Bose–Hubbard model on the face-centred cubic lattice at fixed chemical potential: moment bootstrap

Each site of the infinite face-centred cubic lattice holds any number of bosons, n = b†b. A site has 12 neighbours.
H = −Σ_⟨ij⟩ (b_i†b_j + h.c.) + 6 Σ n_i(n_i − 1) − 15 Σ n_i.
Bound e, the lowest energy per site over all particle numbers.

Bounds and proved ranges are rounded outwards (lower ends down, upper ends up). Gaps come from the rounded bounds.

For a first lower bound, dropping (b_i − b_j)†(b_i − b_j) ≥ 0 from every bond leaves 6n(n − 1) − 27n on each site. For n = 0, 1, 2, … this convex function starts 0, −27, −42, −45, −36, −15, so e ≥ −45.

Trial states give the upper bounds −36.30 from a mean-field product with ⟨n⟩ = 2.54 and |⟨b⟩| = 1.52; −36.33 from a product of clusters of 4 sites.

The bootstrap works with the moments of a large periodic lattice's ground state, which stays a ground state when averaged over the space group, complex conjugation and the global phase. Let 1 be a neighbour of site 0, and average over the choices. Then
e = −15⟨n⟩ + 6⟨b†²b²⟩ − 12⟨b₀†b₁⟩.
Minimizing this under constraints that the ground state obeys gives a lower bound. For any operators O, the matrix ⟨O†O′⟩ is positive (positivity), and ⟨[H, O]⟩ = 0 (stationarity). As no O can lower the energy, the matrix G(O, O′) = ½⟨O†[H, O′] + O′†[H, O]⟩ is positive too (stability). For example,
G(b, b) = 15⟨n⟩ − 12⟨b†²b²⟩ + 12⟨b₀†b₁⟩
G(b†, b†) = −15 + 9⟨n⟩ + 12⟨b†²b²⟩ − 12⟨b₀†b₁⟩
G(n, n) = 12⟨b₀†b₁⟩
G(b², b²) = 18⟨b†²b²⟩ − 24⟨b†³b³⟩ + 24⟨b₀†²b₀b₁⟩
G(b†b², b†b²) = 3⟨b†²b²⟩ − 21⟨b†³b³⟩ − 12⟨b†⁴b⁴⟩ + 24⟨b₀†²b₀b₁⟩ + 12⟨b₀†³b₀²b₁⟩
G(b†², b†²) = −36 + 72⟨n⟩ + 126⟨b†²b²⟩ + 24⟨b†³b³⟩ − 48⟨b₀†b₁⟩ − 24⟨b₀†²b₀b₁⟩
G(b, b†b²) = 3⟨b†²b²⟩ − 12⟨b†³b³⟩ + 12⟨b₀†²b₀b₁⟩

The first rung is positivity for the operators 1, b₀², b₀³, and b, b† and n on site 0 and its 12 neighbours. Later rungs add stationarity and stability, which grow with the moments in use, and these groups of operators with their adjoints (not counting any that the first rung has):
hops (24 operators): b_i†b_j, n_j on bonds at site 0
cubics (122 operators): b_i, n_i b_i, n_i b_j, b_i†b_j² on the hops' bonds
pairs (49 operators): b_i², b_i b_j there
quartics (73 operators): b_i†²b_i², b_i†²b_i b_j, n_i n_j there
integers: ⟨O†(n₀ − m)(n₀ − m − 1)O′⟩ is positive, for m = 0…3 and O of degree 2 or less
Each dual certificate is checked in interval arithmetic. Its residual is controlled by a priori bounds ⟨b†ᵏbᵏ⟩ ≤ 3.3, 7.4, 15, 24, … for k = 1, 2, …, which follow from G(bᵏ, bᵏ) ≥ 0.

Each row keeps the earlier constraints. Where there was a choice, the first column shows the gap that each candidate would leave, and the best was taken. Gaps to −36.33 are relative to the size of the best trial state's hopping energy, which is 27.7.
gap if added | added | moments | largest matrix | e ≥ | gap | seconds (other candidates excluded)
– | first rung | 11 | 14 | −45.38 | 33% | 0.03
– | stationarity and stability | 19 | 14 | −45.38 | 33% | 0.03
hops 4.3%, cubics 7.7%, pairs 33%, quartics 20%, integers 31% | hops | 117 | 38 | −37.52 | 4.3% | 0.2
cubics 2.7%, pairs 2.9%, quartics 2.1%, integers 4.3%* | quartics | 320 | 111 | −36.92 | 2.1% | 2
cubics 1.8%, pairs 2.1%, integers 2.1% | cubics | 913 | 111 | −36.82 | 1.8% | 21
pairs 1.8%, integers 1.8% | pairs | 913 | 111 | −36.82 | 1.8% | 18
– | integers | 913 | 111 | −36.82 | 1.8% | 23
The last rung has 40 stationarity equations. Its gap is 3.0% without stability, 2.7%* without quartics, 2.2% without hops, 2.1% without cubics and still 1.8% without any one of stationarity, pairs or integers. An asterisk means that the solver stalled short of the optimum, and the entry is the best that was certified with those constraints or some of them.

Some optimal moments of the first and last rungs follow. They are uncertified, and quantities at an optimum use their unrounded values. Extremizing a moment on the last rung, with the energy held below the best trial state's, proves a range for it. A dash marks a first-rung moment that isn't in e, or a range that wasn't calculated.
moment | first rung | last rung | proved range
⟨n⟩ | 2.75 | 2.56 | 2.47 to 2.61
⟨b†²b²⟩ | 4.81 | 4.97 | 4.60 to 5.17
⟨b₀†b₁⟩ | 2.75 | 2.35 | 2.22 to 2.39
⟨n₀n₁⟩ | – | 6.490 | –
⟨b†³b³⟩ | – | 6.953 | –
At the last optimum, G(b, b†b²)² ≤ G(b, b) G(b†b², b†b²) reads 5.60² ≤ 7.02 × 15.5. The density is strictly between 2 and 3, which excludes a Mott insulator of integer filling. In all, −36.82 ≤ e ≤ −36.33. Fitted to the last rung's moments, the operator A ≈ b₀ + 0.44n₀b₀ − 0.15 Σ_j b_j + 0.013n₀ Σ_j b_j − 0.024 Σ_j n_j b_j has ⟨A†A⟩ = 0.000017 before rounding, against 2.6 for its first term alone, so its square is a nearly tight constraint.

With stationarity, stability, hops, quartics and cubics added, at other chemical potentials:
coefficient of Σ n | e ≥ | trial state's e | ⟨n⟩
−9 | −23.00 | −22.58 | 1.95 to 2.10
−12 | −29.52 | −29.07 | 2.21 to 2.36
−18 | −44.89 | −44.33 | 2.73 to 2.87
−21 | −53.73 | −53.20 | 2.99 to 3.13